The order of the levels of a Navarro–Frenk–White halo

In the continuum in three dimensions, H = −½∇² + V(r) (ħ = 1, unit mass), with V(r) = −2 ln(1 + r)/r. A level's label starts with its number of radial nodes plus one. In what order do the lowest levels come, and how short a proof does each step have?

Bounds are rounded outwards (lower ones down, upper ones up), and each staircase's heights away from the curve that it bounds, sometimes with an extra margin. Gaps between levels come from the printed numbers.

At a fixed energy ε, w = √r times the radial function obeys w″ = Qw in the variable ln r, with Q = (ℓ + ½)² + 2r²(V − ε). By Sturm's theorem its zeros count the sector's levels below ε, and raising Q can only remove zeros. So a staircase above Q can prove that one level is below ε, and a staircase below Q that the next is above. The table lists consecutive levels from a validated integration, with the running number of states, not counting spin. It then gives the gap to the next level, between the middles of their intervals and relative to the lower one's binding energy, a separating ε, and the fewest steps found for the two staircases, with at most 60 each and round radii.

level | E between | states | gap | ε | steps
1s | −0.9097 and −0.9096 | 1 | 27% | −0.74 | 5 + 3
1p | −0.6642 and −0.6641 | 4 | 12% | −0.62 | 9 + 15
2s | −0.5841 and −0.5840 | 5 | 12% | −0.54 | 14 + 6
1d | −0.5169 and −0.5168 | 10 | 8.2% | −0.5 | 14 + 13
2p | −0.4743 and −0.4742 | 13 | 9.4% | −0.45 | 17 + 27
3s | −0.4295 and −0.4294 | 14 | 2.4% | – | none found
1f | −0.4190 and −0.4189 | 21 | 6.1% | −0.41 | 17 + 15
2d | −0.3933 and −0.3932 | 26 | 6.8% | −0.38 | 22 + 28
3p | −0.3664 and −0.3663 | 29 | – | – | –

Two of these pairs of staircases are written out below. On a step of height ±k², let a be k times its length in ln r. Then y = w′/w becomes k(y + k tanh a)/(k + y tanh a) for +k², and k(y − k tan a)/(k + y tan a) for −k². A finite first step starts w at y = k, and the last step adds a zero if it's entered with y < −k. A wall is an infinitely high step, which starts w at zero or ends the count. Each row gives the radius where a step ends, its height (proved in interval arithmetic), a, the new y and the zeros so far. The proof itself uses unrounded a and y.

For 1p < −0.62, Q = 2.25 + 1.24r² − 4r ln(1 + r), and a staircase above Q must give at least one zero:
r | height | a | y | zeros
1.15 | 2.26 | – | 1.503 | 0
1.7 | 0.37 | 0.2378 | 1.043 | 0
2.25 | −0.92 | 0.2689 | 0.5995 | 0
2.85 | −2.08 | 0.3409 | 0.07653 | 0
4.7 | −3.04 | 0.8722 | −1.900 | 0
5.7 | −0.83 | 0.1757 | −3.275 | 0
7 | 4.79 | 0.4496 | −6.371 | 0
10 | 30.34 | 1.965 | 9.597 | 1
∞ | wall | – | – | 1

For 2s > −0.62, Q = 0.25 + 1.24r² − 4r ln(1 + r), and a staircase below Q must give at most one zero:
r | height | a | y | zeros
0.18 | 0.17 | – | 0.4123 | 0
0.35 | −0.02 | 0.09404 | 0.3129 | 0
0.52 | −0.29 | 0.2132 | 0.1744 | 0
0.68 | −0.59 | 0.2061 | 0.01322 | 0
0.87 | −0.99 | 0.2452 | −0.2349 | 0
1.05 | −1.4 | 0.2225 | −0.5263 | 0
1.25 | −1.87 | 0.2384 | −0.9473 | 0
1.5 | −2.46 | 0.2860 | −1.713 | 0
1.95 | −3.48 | 0.4894 | −5.296 | 0
5 | −5.69 | 2.246 | −0.6144 | 1
5.8 | −4.59 | 0.3180 | −1.457 | 1
6.6 | −2.51 | 0.2047 | −2.207 | 1
7.4 | 0.72 | 0.09708 | −2.841 | 1
8.9 | 5.15 | 0.4189 | −3.850 | 1
∞ | 16.85 | – | k ≈ 4.105 | 1

For 1d < −0.5, Q = 6.25 + r² − 4r ln(1 + r), and a staircase above Q must give at least one zero:
r | height | a | y | zeros
1.55 | 6.26 | – | 2.502 | 0
2.15 | 2.85 | 0.5524 | 1.920 | 0
2.65 | 1.01 | 0.2101 | 1.525 | 0
3.1 | −0.45 | 0.1052 | 1.173 | 0
3.5 | −1.63 | 0.1549 | 0.8511 | 0
4 | −2.55 | 0.2132 | 0.4531 | 0
4.6 | −3.5 | 0.2615 | −0.04466 | 0
6.2 | −4.26 | 0.6161 | −1.529 | 0
7 | −2.97 | 0.2091 | −2.335 | 0
7.8 | −0.76 | 0.09434 | −3.238 | 0
8.9 | 3.85 | 0.2589 | −4.709 | 0
10.5 | 13.93 | 0.6170 | −8.660 | 0
14.5 | 57.54 | 2.448 | 9.517 | 1
∞ | wall | – | – | 1

For 2p > −0.5, Q = 2.25 + r² − 4r ln(1 + r), and a staircase below Q must give at most one zero:
r | height | a | y | zeros
0.81 | 0.98 | – | 0.9899 | 0
1.15 | 0.05 | 0.07837 | 0.7483 | 0
1.45 | −0.85 | 0.2137 | 0.4661 | 0
1.75 | −1.77 | 0.2502 | 0.1158 | 0
2.1 | −2.85 | 0.3078 | −0.4119 | 0
2.5 | −4.03 | 0.3500 | −1.237 | 0
3.1 | −5.64 | 0.5109 | −3.628 | 0
7 | −8.69 | 2.401 | −0.4393 | 1
7.9 | −6.98 | 0.3196 | −1.390 | 1
8.8 | −4.42 | 0.2268 | −2.213 | 1
9.9 | −0.66 | 0.09569 | −3.102 | 1
11.5 | 5.66 | 0.3564 | −4.130 | 1
∞ | 18.31 | – | k ≈ 4.279 | 1